Ten impenetrable particles of unequal masses

Point particles of masses 1, 2, 1, 2, 6, 2, 1, 2, 1 and 6 keep that order in a hard box of length 1. H = −Σ(1/mᵢ)∂ᵢ², and ψ vanishes at every contact, so this is a billiard in a 10-simplex. Bound its ground energy E, in units of π².

Bounds are rounded outwards (lower ones down, upper ones up). Percentages come from the printed bounds.

Equal masses m are free fermions with E = 385/m, and adding mass lowers E, so 385/6 ≤ E ≤ 385.

Let s₀, …, s₁₀ be the gaps. Their product φ is positive, and its local energy Hφ/φ, whose minimum is a lower bound (Barta), is 2/(s₀s₁) + 1/(s₁s₂) + 2/(s₂s₃) + 1/(s₃s₄) + 1/(3s₄s₅) + 1/(s₅s₆) + 2/(s₆s₇) + 1/(s₇s₈) + 2/(s₈s₉) + 1/(3s₉s₁₀). Apply AM–GM with the weights (8, 3, 7, 5, 2, 5, 6, 3, 7, 3)/49. The resulting monomial is least at s = (8, 11, 10, 12, 7, 7, 11, 9, 10, 10, 3)/98, so π²E ≥ 8×49³/(3³·6¹²·7²⁸·8¹⁶·9⁹·10⁴⁰·11²²·12¹⁴·18³)^(1/49), or E ≥ 137.2.

Dropping the kinetic energy of every (k + 1)-th particle turns it into a wall that may stand anywhere. A block between walls costs e/length², and by Hölder the blocks together cost at least (Σ∛e)³. Unequal blocks are triangles and tetrahedra, certified by finite elements. Their e and all cube roots are rounded down.

k | frozen particles | blocks' masses and e | cost
1 | 1, 3, 5, 7, 9 | (2) 1/2; (2) 1/2; (2) 1/2; (2) 1/2; (6) 1/6 | (0.793 + 0.793 + 0.793 + 0.793 + 0.550)³ ≥ 51.56
1 | 2, 4, 6, 8, 10 | (1) 1; (1) 1; (6) 1/6; (1) 1; (1) 1 | (1 + 1 + 0.550 + 1 + 1)³ ≥ 94.19
2 | 1, 4, 7, 10 | (2, 1) 3.643; (6, 2) 1.555; (2, 1) 3.643 | (1.538 + 1.158 + 1.538)³ ≥ 75.90
2 | 2, 5, 8 | (1) 1; (1, 2) 3.643; (2, 1) 3.643; (1, 6) 2.475 | (1 + 1.538 + 1.538 + 1.352)³ ≥ 159.9
2 | 3, 6, 9 | (1, 2) 3.643; (2, 6) 1.555; (1, 2) 3.643; (6) 1/6 | (1.538 + 1.158 + 1.538 + 0.550)³ ≥ 109.4
3 | 1, 5, 9 | (2, 1, 2) 8.892; (2, 1, 2) 8.892; (6) 1/6 | (2.071 + 2.071 + 0.550)³ ≥ 103.2
3 | 2, 6, 10 | (1) 1; (1, 2, 6) 6.832; (1, 2, 1) 11.72 | (1 + 1.897 + 2.271)³ ≥ 138.0
3 | 3, 7 | (1, 2) 3.643; (2, 6, 2) 5.418; (2, 1, 6) 6.729 | (1.538 + 1.756 + 1.887)³ ≥ 139.0
3 | 4, 8 | (1, 2, 1) 11.72; (6, 2, 1) 6.832; (1, 6) 2.475 | (2.271 + 1.897 + 1.352)³ ≥ 168.1

Each particle moves in k of its k + 1 rows, so E ≥ 51.56 + 94.19 ≥ 145.7, E ≥ (75.90 + 159.9 + 109.4)/2 ≥ 172.6 and E ≥ (103.2 + 138.0 + 139.0 + 168.1)/3 ≥ 182.7. From above, try Πsᵃ, with a power a for each gap.

gap | adjacent Σ1/m | a | Σ(1/m)/(2a − 1) | mean s
s₀ | 1 | 3/2 | 1/2 | 4/45 = 0.089
s₁ | 1 + 1/2 = 3/2 | 7/4 | 3/5 | 4.5/45 = 0.100
s₂ | 1/2 + 1 = 3/2 | 7/4 | 3/5 | 4.5/45 = 0.100
s₃ | 1 + 1/2 = 3/2 | 7/4 | 3/5 | 4.5/45 = 0.100
s₄ | 1/2 + 1/6 = 2/3 | 5/4 | 4/9 | 3.5/45 = 0.078
s₅ | 1/6 + 1/2 = 2/3 | 5/4 | 4/9 | 3.5/45 = 0.078
s₆ | 1/2 + 1 = 3/2 | 7/4 | 3/5 | 4.5/45 = 0.100
s₇ | 1 + 1/2 = 3/2 | 7/4 | 3/5 | 4.5/45 = 0.100
s₈ | 1/2 + 1 = 3/2 | 7/4 | 3/5 | 4.5/45 = 0.100
s₉ | 1 + 1/6 = 7/6 | 3/2 | 7/12 | 4/45 = 0.089
s₁₀ | 1/6 | 1 | 1/6 | 3/45 = 0.067

With Σ(2a + 1) = 45 and the fourth column's sum, Dirichlet's integral gives π²E ≤ 44×43×(1033/180)/4. A polynomial factor improves on it:

degree | terms | E ≤ | excess over 182.7 | time
0 | 1 | 275.1 | 51% | 5 ms
1 | 11 | 271.0 | 48% | 5 ms
2 | 66 | 251.1 | 37% | 10 ms
3 | 286 | 245.2 | 34% | 0.1 s

So 182.7 ≤ E ≤ 245.2, where the lower bound is that of k = 3. The last trial state has the mean gaps (0.088, 0.102, 0.102, 0.102, 0.078, 0.078, 0.102, 0.102, 0.102, 0.092, 0.052).